Bound states of a waveguide junction with four leads

· ↑ ·
← A →
· ↓ ·

The lettered column is 5 wide, and the row is 4 high. Each arrow continues its row or column to infinity. With hard walls, bound the eigenvalues λₙ of −∇² below the continuum.

Bounds are rounded outwards (lower ones down, upper ones up). Gaps and percentages come from the printed numbers.

The leads are 4 and 5 wide, so the continuum's edge is π²/25 = 0.3947842. Cutting off the leads and separating these pieces, with Neumann conditions on all sides that aren't entirely wall, can only lower any level that lies below the edge:

piece | size | hard on | levels/π²
A | 5×4 | no side | 0 + 0 = 0; too high: (1/5)² + 0 = 1/25

With one value below 1/25, at most one level lies there. Hard walls around A give 41/400, too high to show binding.

Cut each lead off. A hard wall at the cut raises the levels. A Robin wall with the coefficient κ = √(t − ε), where t is that lead's threshold, can only lower any level that lies below the energy ε. With ε at the edge, finite elements (Lehmann–Goerisch from below, Ritz from above) bracket the count:

lead kept, in widths | Robin levels ≥ | hard levels ≤ | count | time
0 | 0.1330, 0.6955 | 1.012 | 0 to 1 | 0.2 s
1/2 | 0.2912, 0.5043 | 0.3652, 0.8415 | 1 | 0.3 s
3/2 | 0.3115, 0.4206 | 0.3147, 0.4988 | 1 | 0.4 s

Putting ε at the level gives the lower bound below, and trial tails that decay at the rate κ give the upper one. Binding is the edge minus the upper bound.

n | widest lead's κ | lower | upper | binding/edge | gap/binding
1 | 0.2858 | 0.313016 | 0.313024 | 20.7% | 0.0098%

So exactly one level lies below the edge.